Weighted cluster bounds for the t–J–V model on the biphenylene network at n = 3/4

Spin-½ electrons move on an infinite two-dimensional lattice with sites A, B, C, D, E and F in each cell, and the operators c are projected so that no site is doubly occupied. Each cell's bonds, with the far end's cell offset in brackets, are of four types:
  α (in hexagons): A–B, A–F, C–D, D–E, with t = 1, J = 0.4
  β (in hexagons): B–C, E–F, with t = 1, J = 0.4
  γ (between hexagons): D–A(1,0), with t = 1.5, J = 0.9
  δ (between hexagons): B–F(0,1), C–E(0,1), with t = 1.5, J = 0.9
Each site has three bonds.

  H = Σ_bonds [−t T_ij + V n_i n_j + J(S_i·S_j − (1/4) n_i n_j)],

with T_ij = Σ_σ (c†_iσ c_jσ + h.c.), n_i = n_i↑ + n_i↓ and S_i the spin at i. Here V = 2. There are n = 3/4 electrons per site, or 9/2 per cell, and e is the ground-state energy per site. How well do clusters of 2 to 10 sites bound e from below?

Bounds are rounded outwards (lower ones down, upper ones up). Unless stated otherwise, gaps and percentages come from the printed numbers.

Single bonds. Sharing each site's terms equally among its bonds writes H − μ Σ n_i, with μ = 7.8, as a sum of two-site operators h.
  α, 4 per cell (1 = A, 2 = B): h = −T_12 + 0.4 S_1·S_2 + 1.9 n_1 n_2 − 2.6(n_1 + n_2). With N = 0 to 2 electrons the lowest levels are 0, −3.6 and −3.6.
  β, 2 per cell (1 = B, 2 = C): the same h as α.
  γ, 1 per cell (1 = D, 2 = A): h = −1.5 T_12 + 0.9 S_1·S_2 + 1.775 n_1 n_2 − 2.6(n_1 + n_2). The levels are 0, −4.1 and −4.1.
  δ, 2 per cell (1 = B, 2 = F): the same h as γ.
A cell has ⟨Σ n_i⟩ = 4.5, so e ≥ [4 × (−3.6) + 2 × (−3.6) − 4.1 + 2 × (−4.1) + 7.8 × 4.5]/6 = 0.2000.

Upper bounds come from trial states. Uncorrelated sites, filled at random, have energy 2007/1280. A Fermi sea with one fixed spin direction on each site in a doubled cell (a net spin of 0.04 per site, densities that differ by up to 0.53 on equivalent sites) gives e ≤ 0.8710. Separate strips holding 8/9 of the bonds, in matrix-product states of bond dimension 120, give e ≤ 0.6793. A gap is the distance from a lower bound to 0.6793, relative to the energy 2007/1280 − 0.6793 ≈ 0.8887 gained over the uncorrelated sites.

Anderson's clusters. Averaging a ground state over the lattice's symmetries keeps its energy and gives equivalent terms equal means. The equivalent sites are A ~ D and B ~ C ~ E ~ F. So if a cluster operator h has the same total coefficient, for each type of term, as one cell of H − μ Σ n_i, then 6e − 4.5μ = ⟨h⟩, which is at least the lowest level λ of h over all sectors of particle number and Sᶻ. Each bound has its own best μ, and a cluster's means refer to a mixture of the lowest states of h with the right density. Several clusters (I, II, …) may share h, and then their λ add. In equal sharing, each of them counts once for every symmetric copy that it has per cell. The table gives the lower bound on e when each total is shared equally, and when the shares are optimized. Sites are named by position, so B10 is site B of cell (1,0).
row | sites | shape | bonds | largest sector | equal weights | optimized | gap | seconds
(a) | B00 C00 E01; C00 D00 A10; A00 B00 F01 | path; path; path | 1β 1δ; 1α 1γ; 1α 1δ | 6 | −0.0917 | 0.2528 | 48% | <0.1
(b) | A00 B00 C00 F01; C00 D00 E00 A10 | star; star | 1α 1β 1δ; 2α 1γ | 12 | −0.4909 | 0.3496 | 37% | <0.1
(c) | B00 C00 D00 E01 A10; C00 D00 E00 E01 A10 | tree; tree | 1α 1β 1γ 1δ; 2α 1γ 1δ | 30 | −0.3371 | 0.4178 | 29% | 0.2
(d) | B00 C00 D00 E00 E01 A10 | tree | 2α 1β 1γ 1δ | 90 | −0.1512 | 0.4451 | 26% | <0.1
(e) | B00 C00 D00 E00 E01 F01 A10 | 4-ring, three dangling sites | 2α 2β 1γ 2δ | 210 | 0.1156 | 0.5195 | 18% | 0.3
(f) | B00 C00 C01 D01 E01 F01 E02 A11 | 4-ring, four dangling sites | 2α 2β 1γ 3δ | 560 | 0.0129 | 0.5334 | 16% | 0.8
(g) | A00 B00 C00 D00 E00 E01 F01 A10 | 4-ring, four dangling sites | 3α 2β 1γ 2δ | 560 | 0.0463 | 0.5196 | 18% | 1
(h) | A00 B00 C00 D00 E00 F00 E01 F01 A10 | 4-ring, 6-ring, one dangling site | 4α 3β 1γ 2δ | 1680 | 0.2786 | 0.5275 | 17% | 3
(i) | A00 B00 C00 D00 E00 D01 E01 F01 A10 | 4-ring, five dangling sites | 4α 2β 1γ 2δ | 1680 | 0.1449 | 0.5402 | 16% | 2
(j) | B00 C00 B01 C01 D01 E01 F01 E02 F02 A11 | two 4-rings, one dangling site | 2α 4β 1γ 4δ | 4200 | −0.0520 | 0.5498 | 15% | 5
(k) | A00 B00 C00 D00 E00 A01 D01 E01 F01 A10 | 4-ring, six dangling sites | 5α 2β 1γ 2δ | 4200 | 0.1495 | 0.5469 | 15% | 16
With equal weights (b), (c), (d), (f), (g), (j) and (k) each lose to some smaller cluster. Optimized, (b) with 4 sites beats every equal-weight row. At equal size, optimized (i) beats (h) despite having fewer bonds.

Number the sites as listed, from 1. Row (b) has bonds α 12, β 23, δ 24 in I and α 12 23, γ 24 in II. Its optimized weights, at μ = 6.47, round to
  h on I = −2 T_12 − 2 T_23 − 3 T_24 + 0.8 S_1·S_2 + 0.8 S_2·S_3 + 1.8 S_2·S_4 + 4.1 n_1 n_2 + 3.8 n_2 n_3 + 3.55 n_2 n_4 − 3.87 n_1 − 14.98 n_2 − 3.57 n_3 − 4.07 n_4.
  h on II = −2(T_12 + T_23)/2 − 1.5 T_24 + 0.8(S_1·S_2 + S_2·S_3)/2 + 0.9 S_2·S_4 + 3.5(n_1 n_2 + n_2 n_3)/2 + 1.775 n_2 n_4 − 7.04 n_2 − 2.03 n_4 − 3.26(n_1 + n_3)/2.
With 0, 1, 2, … electrons the lowest levels are about 0.00, −16.35, −18.17, −18.319, −16.59 on I; 0.00, −7.76, −8.660, −8.698, −7.83 on II. The proved minima give e ≥ [−18.3190 − 8.6983 + 6.47 × 4.5]/6 ≥ 0.3496.

Row (d) has bonds α 23 34, β 12, γ 36, δ 25. Its optimized weights, at μ = 6.94, round to
  h = −2.92 T_23 − 1.08 T_34 − 2 T_12 − 1.5 T_36 − 3 T_25 + 1.51 S_2·S_3 + 0.09 S_3·S_4 + 0.8 S_1·S_2 + 0.9 S_3·S_6 + 1.8 S_2·S_5 + 4.65 n_2 n_3 + 2.95 n_3 n_4 + 3.8 n_1 n_2 + 1.775 n_3 n_6 + 3.55 n_2 n_5 − 11.81 n_3 − 2.07 n_6 − 4.54 n_1 − 15.33 n_2 − 3.22 n_4 − 4.67 n_5.
The levels are about 0.00, −17.80, −25.83, −27.58, −28.559, −28.559, −27.24. The proved minimum gives e ≥ [−28.5594 + 6.94 × 4.5]/6 = 0.4451.

Row (e) has bonds α 23 34, β 12 56, γ 37, δ 16 25. In its certificate, at μ = 6.57, h is the sum over rows of the coefficient times the average of the operators.
operators | equal share | mean at equal shares (uncertified) | optimized coefficient, rounded
T_ij on α bonds, total −4:
  T_23 | 1/2 | 0.61 | −3.12
  T_34 | 1/2 | 0.58 | −0.88
T_ij on β bonds, total −2:
  T_12 | 1/2 | 0.26 | −1.04
  T_56 | 1/2 | 0.26 | −0.96
T_ij on δ bonds, total −3:
  T_16 | 1/2 | 0.30 | −0.74
  T_25 | 1/2 | 0.40 | −2.26
S_i·S_j on α bonds, total 1.6:
  S_2·S_3 | 1/2 | −0.01 | 1.17
  S_3·S_4 | 1/2 | −0.06 | 0.43
n_i n_j on α bonds, total 7.6:
  n_2 n_3 | 1/2 | 0.10 | 4.32
  n_3 n_4 | 1/2 | 0.20 | 3.28
S_i·S_j on β bonds, total 0.8:
  S_1·S_2 | 1/2 | 0.0003 | 0.69
  S_5·S_6 | 1/2 | −0.03 | 0.11
n_i n_j on β bonds, total 3.8:
  n_1 n_2 | 1/2 | 0.48 | 3.33
  n_5 n_6 | 1/2 | 0.65 | 0.47
S_i·S_j on δ bonds, total 1.8:
  S_1·S_6 | 1/2 | −0.49 | 0.03
  S_2·S_5 | 1/2 | −0.30 | 1.77
n_i n_j on δ bonds, total 3.55:
  n_1 n_6 | 1/2 | 0.68 | −0.37
  n_2 n_5 | 1/2 | 0.45 | 3.92
n_i on A and D, total −13.14:
  n_3 | 1/2 | 0.36 | −11.18
  n_7 | 1/2 | 0.98 | −1.96
n_i on B, C, E and F, total −26.28:
  n_1 | 1/5 | 0.86 | −3.55
  n_2 | 1/5 | 0.61 | −13.62
  n_4 | 1/5 | 0.83 | −3.18
  n_5 | 1/5 | 0.83 | −4.9
  n_6 | 1/5 | 0.82 | −1.03
The terms that leave no choice add −1.5 T_37 + 0.9 S_3·S_7 + 1.775 n_3 n_7.
The levels are about 0.00, −16.19, −23.09, −25.28, −26.19, −26.448, −26.449, −24.98. The proved minimum gives e ≥ [−26.4494 + 6.57 × 4.5]/6 ≥ 0.5192. A separate certificate, not shown, has less rounded coefficients, and its own minimum over all particle numbers gives 0.5195. Equal weights let ⟨n_7⟩ exceed ⟨n_3⟩ by 0.62, and the optimum brings both to about 0.71.

Reweighting (e) gains 0.4039, or 72% of its gap at equal weights. By the unrounded bounds of separate runs, reweighting only n_i gives 92% of that gain, only n_i n_j gives 3%, only S_i·S_j gives 1% and only T_ij gives under 1%. Reweighting all but n_i gives 12%, all but n_i n_j gives 99%, all but S_i·S_j gives 98% and all but T_ij gives 98%.

The gap 0.1598 of (e) splits among the terms of H by the difference of their uncertified means:
term | coefficient per site | mean in the bound | in the best trial state | part of the gap
T_ij on α bonds | −2/3 | 0.442 | 0.276 | 0.111
T_ij on β bonds | −1/3 | 0.276 | 0.312 | −0.012
T_ij on γ bonds | −0.25 | 0.536 | 0.403 | 0.033
T_ij on δ bonds | −0.5 | 0.403 | 0.432 | −0.015
S_i·S_j on α bonds | 4/15 | −0.128 | −0.077 | 0.014
n_i n_j on α bonds | 19/15 | 0.486 | 0.532 | 0.058
S_i·S_j on β bonds | 2/15 | −0.025 | −0.006 | 0.003
n_i n_j on β bonds | 19/30 | 0.561 | 0.505 | −0.035
S_i·S_j on γ bonds | 0.15 | −0.226 | −0.331 | −0.016
n_i n_j on γ bonds | 71/240 | 0.422 | 0.540 | 0.035
S_i·S_j on δ bonds | 0.3 | −0.367 | −0.313 | 0.016
n_i n_j on δ bonds | 71/120 | 0.553 | 0.499 | −0.032

Result: 0.5498 ≤ e ≤ 0.6793, a gap of 15%. The lower bound comes from row (j), by a separate certificate that is not shown. The best mean-field energy found, 0.8710, is too high by 0.1917 to 0.3212.